Where the heavier nuclei go in HeH₅⁶⁺ as a piece of the square lattice

Sites 1–6 are fixed in the xy plane at (0,1), (1,0), (1,1), (1,2), (2,1) and (3,1), in units of 0.7. Arrangement I has He on 1; II has He on 2; III has He on 3; IV has He on 5; V has He on 6. The other sites hold protons. An electron in ℝ³ has H = −½Δ − Σ Zᵢ/rᵢ in atomic units, Zᵢ being the 6 charges and rᵢ its distances to them. How do I, II, III, IV and V rank by the ground energy E, and by E + U with the nuclear repulsion U?

Bounds are rounded outwards (lower ones down, upper ones up). Differences and the percentage come from the printed bounds.

First, each one's point group, its repulsion, and the upper bound from an atomic orbital exp(−Zᵢrᵢ) on the best site:
I (C₂v): U = 6/0.7 + 6/√0.98 + 4/1.4 + 2/√2.45 + 2/2.1 is in [19.7196, 19.7197]. Site 1 feels the potential 1/0.7 + 2/0.990 + 1/1.4 + 1/2.1 ≈ 4.64, and gives E ≤ −6.30.
II (Cs): U = 6/0.7 + 6/√0.98 + 4/1.4 + 3/√2.45 + 1/2.1 is in [19.8823, 19.8824]. Site 2 feels the potential 1/0.7 + 2/0.990 + 1/1.4 + 1/1.57 ≈ 4.80, and gives E ≤ −6.46.
III (C₂v): U = 9/0.7 + 4/√0.98 + 4/1.4 + 2/√2.45 + 1/2.1 is in [21.5088, 21.5089]. Site 3 feels the potential 4/0.7 + 1/1.4 ≈ 6.43, and gives E ≤ −7.58.
IV (C₂v): U = 7/0.7 + 6/√0.98 + 4/1.4 + 2/√2.45 + 1/2.1 is in [20.6720, 20.6721]. Site 5 feels the potential 2/0.7 + 2/0.990 + 1/1.4 ≈ 5.59, and gives E ≤ −7.04.
V (C₂v): U = 6/0.7 + 4/√0.98 + 4/1.4 + 4/√2.45 + 2/2.1 is in [18.9770, 18.9771]. Site 6 feels the potential 1/0.7 + 1/1.4 + 2/1.57 + 1/2.1 ≈ 3.89, and gives E ≤ −5.66.

By Lieb's monotonicity theorem, E can't fall if none of the 15 distances shrinks. No matching of equal nuclei does that for any two of I, II, III, IV and V.

Write E = −k²/2. Relative to −½Δ + k²/2, each k/rᵢ has the eigenvalue 1/n on the nth shell of Sturmians (hydrogen orbitals with exponent k) about its site. Raising these to 1/(N+1) past shell N can only strengthen the attraction, and dropping them only weaken it, so finite matrices enclose E (Birman–Schwinger). The table has these enclosures, and how many of the 10 pairs they order.
N | I | II | III | IV | V | by E | by E+U | time
2 | [−7.90, −5.70] | [−7.92, −5.76] | [−8.51, −6.33] | [−8.12, −5.95] | [−7.50, −5.21] | 0 | 0 | 70 ms
4 | [−7.35, −7.06] | [−7.43, −7.19] | [−8.06, −7.79] | [−7.67, −7.45] | [−6.89, −6.67] | 9 | 9 | 80 ms
6 | [−7.299, −7.230] | [−7.382, −7.326] | [−8.014, −7.950] | [−7.629, −7.573] | [−6.847, −6.795] | 10 | 10 | 0.2 s
8 | [−7.287, −7.258] | [−7.372, −7.347] | [−8.004, −7.976] | [−7.619, −7.593] | [−6.837, −6.815] | 10 | 10 | 0.4 s
10 | [−7.282, −7.266] | [−7.368, −7.354] | [−8.000, −7.984] | [−7.615, −7.600] | [−6.834, −6.822] | 10 | 10 | 1.6 s

With the best bounds above, the differences in E are IV − III in [0.369, 0.400], II − IV in [0.232, 0.261], I − II in [0.072, 0.102] and V − I in [0.432, 0.460]. So III < IV < II < I < V. The widest enclosure is 1.4% of the least difference between III and V, 1.15. The differences in E + U are I − V in [0.282, 0.311], II − I in [0.060, 0.091], IV − II in [0.528, 0.558] and III − IV in [0.436, 0.468]. So V < I < II < IV < III.